Gap of a valence-bond solid of spin 3

An infinite chain repeats the sites A, B, of spins 3, 3. H = Σhᵢ has P(5) + P(6) on AB and 4P(3) + 4P(4) + 4P(5) + 4P(6) on BA, where P(J) projects two neighbours on total spin J. Bound the bulk gap Δ.

All bounds are rounded outwards (lower ones down, upper ones up). The percentage width comes from the printed bounds, as does the factor after “at least”, which is rounded down.

The ground state Ω has n = 2, 4 spin-½ singlets on AB, BA, which caps J at 4, 2, and is unique by the AKLT argument. With x = Sᵢ·Sᵢ₊₁:
AB: J = 0, 1, 2, 3, 4, 5, 6 has x = −12, −11, −9, −6, −2, 3, 9, so h = −(x + 12)(x + 11)(x + 9)(x + 6)(x + 2)(5x − 48)/3742200
BA: J = 0, 1, 2, 3, 4, 5, 6 has x = −12, −11, −9, −6, −2, 3, 9, so h = −(x + 12)(x + 11)(x + 9)(5x³ − 56x² + 102x − 72)/85050

Upper bounds. The single mode ΣuᵢSᵢᶻΩ is orthogonal to Ω. Sᵢᶻ raises a bond's total spin J by at most 1, so the bond costs K|uᵢ − uᵢ₊₁|², with K the product of the top J's probability, the mean squared matrix element and the first penalty. Correlations are ⟨SᵢᶻSⱼᶻ⟩ = (Sᵢ+1)(Sⱼ+1)/3 times −n/(n+2) for each bond between.
bond | J: probability | squared element | K | −n/(n+2)
AB | 0: 3/35, 1: 8/35, 2: 72/245, 3: 9/35, 4: 33/245 | 4 → 5: 10/9 | 22/147 | −1/2
BA | 0: 5/21, 1: 10/21, 2: 2/7 | 2 → 3: 2 | 16/7 | −2/3
For uᵢ = (−1)ⁱ a cell has energy 1432/147 and squared norm 112/3, so Δ ≤ 179/686. Optimizing a plane wave that alters Ω's matrix-product tensors on 1, 2 sites (22, 160 parameters, 0.1 s) gives Δ ≤ 0.0973, 0.0665 at a phase per cell of 0. On 1 site, waves with Sᶻ = 0, 1, 2 give 0.0973, 0.0973, 0.445.

On three sites the penalized spins of the two bonds overlap by 6j symbols. The lowest sectors of h₁ + h₂ with several states in which both bonds can be penalized:
sites | total spin | bond spins | overlaps | least nonzero level
ABA | 2 | 5 × 3,4,5 | [[√77/21,1/7,1/42]] | (E − 4)²(147E² − 735E + 473) = 0, E = 0.7586
ABA | 3 | 5,6 × 3,4,5,6 | [[√77/14,17√11/154,3/28,√143/924], [√91/42,3√13/154,√143/924,1/924]] | (E − 4)²(21609E⁴ − 216090E³ + 661647E² − 607110E + 140569) = 0, E = 0.3509
ABA | 4 | 5,6 × 3,4,5,6 | [[√455/42,13√429/462,23/84,√55/132], [√1001/66,√195/66,√55/132,1/132]] | (E − 4)²(1323E⁴ − 13230E³ + 38613E² − 27690E + 1859) = 0, E = 0.07472
ABA | 5 | 5,6 × 3,4,5,6 | [[0,2√11/11,1/2,√110/66], [√2002/66,3√10/22,√110/66,1/33]] | (E − 4)²(E − 5)(33E² − 165E + 91) = 0, E = 0.6312
ABA | 6 | 5,6 × 3,4,5,6 | [[−√14/6,1/√22,2/3,2√33/33], [√462/33,3√6/11,2√33/33,1/11]] | 4
ABA | 7 | 5,6 × 4,5,6 | [[−2√11/11,1/2,√187/22], [2√17/11,√187/22,5/22]] | 4
BAB has the same least levels as ABA.
Over all sectors, listed or not, the nonzero levels are at least 0.0747 on ABA and BAB. As H² ≥ Σ(hᵢ + hᵢ₊₁)² − Σhᵢ², and h² is at most its largest weight times h, H² ≥ γH holds with γ, set by BA, equal to 0.0747 + 0.0747 − 4, which is not positive.

Lower bounds. Let εₘ be the least nonzero level of m consecutive terms with open ends. Terms more than 1 apart commute, so their products are ≥ 0, and ‖h‖ ≤ 4. Squaring the block and adding its translates, as Knabe did, then gives Δ ≥ (mεₘ − 4)/(m − 1), which no length below makes positive. More flexibly, a semidefinite program makes Σᵢⱼhᵢhⱼ/(m − |i − j|) − γΣhᵢ/m + Y⊗1 − 1⊗Y ≥ 0 on the block, where Y acts on the excited states of m − 1 terms, within each total spin. Over all translates Y cancels and only distant products are missing, so H² ≥ γH and Δ ≥ γ.
m | largest matrix | εₘ ≥ | its total spin and sites | unknowns in Y | γ | seconds
2 | 7 | 0.0747 | 4, ABA | 6 | fails (≈ −1.6) | 0.07
3 | 33 | 0.0607 | 1, BABA | 182 | fails (≈ −0.17) | 0.6
4 | 189 | 0.0698 | 4, ABABA | 5784 | 0.0345 | 53

What mattered at m = 4. Each version of that inequality is limited by a worst block state (uncertified), whose products at distance 0, 1, … add up to about the best γ, in units of its energy.
version | % of its energy in the leading parts of h | products by distance | γ
Y = 0 | AB(5): 63, BA(3): 17, AB(6): 11, BA(4): 8, the rest: 1 | 1.761, −2.414, 0.316, 0.008 | none
no products beyond distance 1 | AB(5): 55, AB(6): 20, BA(3): 15, BA(4): 9, the rest: 1 | 1.763, −2.333 | none
full | AB(5): 69, BA(3): 14, AB(6): 12, BA(4): 5, the rest: <1 | 1.5691, −1.8560, 0.3143, 0.0072 | 0.0345

So 0.0345 ≤ Δ ≤ 0.0665, a width of 48% of the upper bound. The bound from the best explicit u above is too high by a factor of at least 3.9.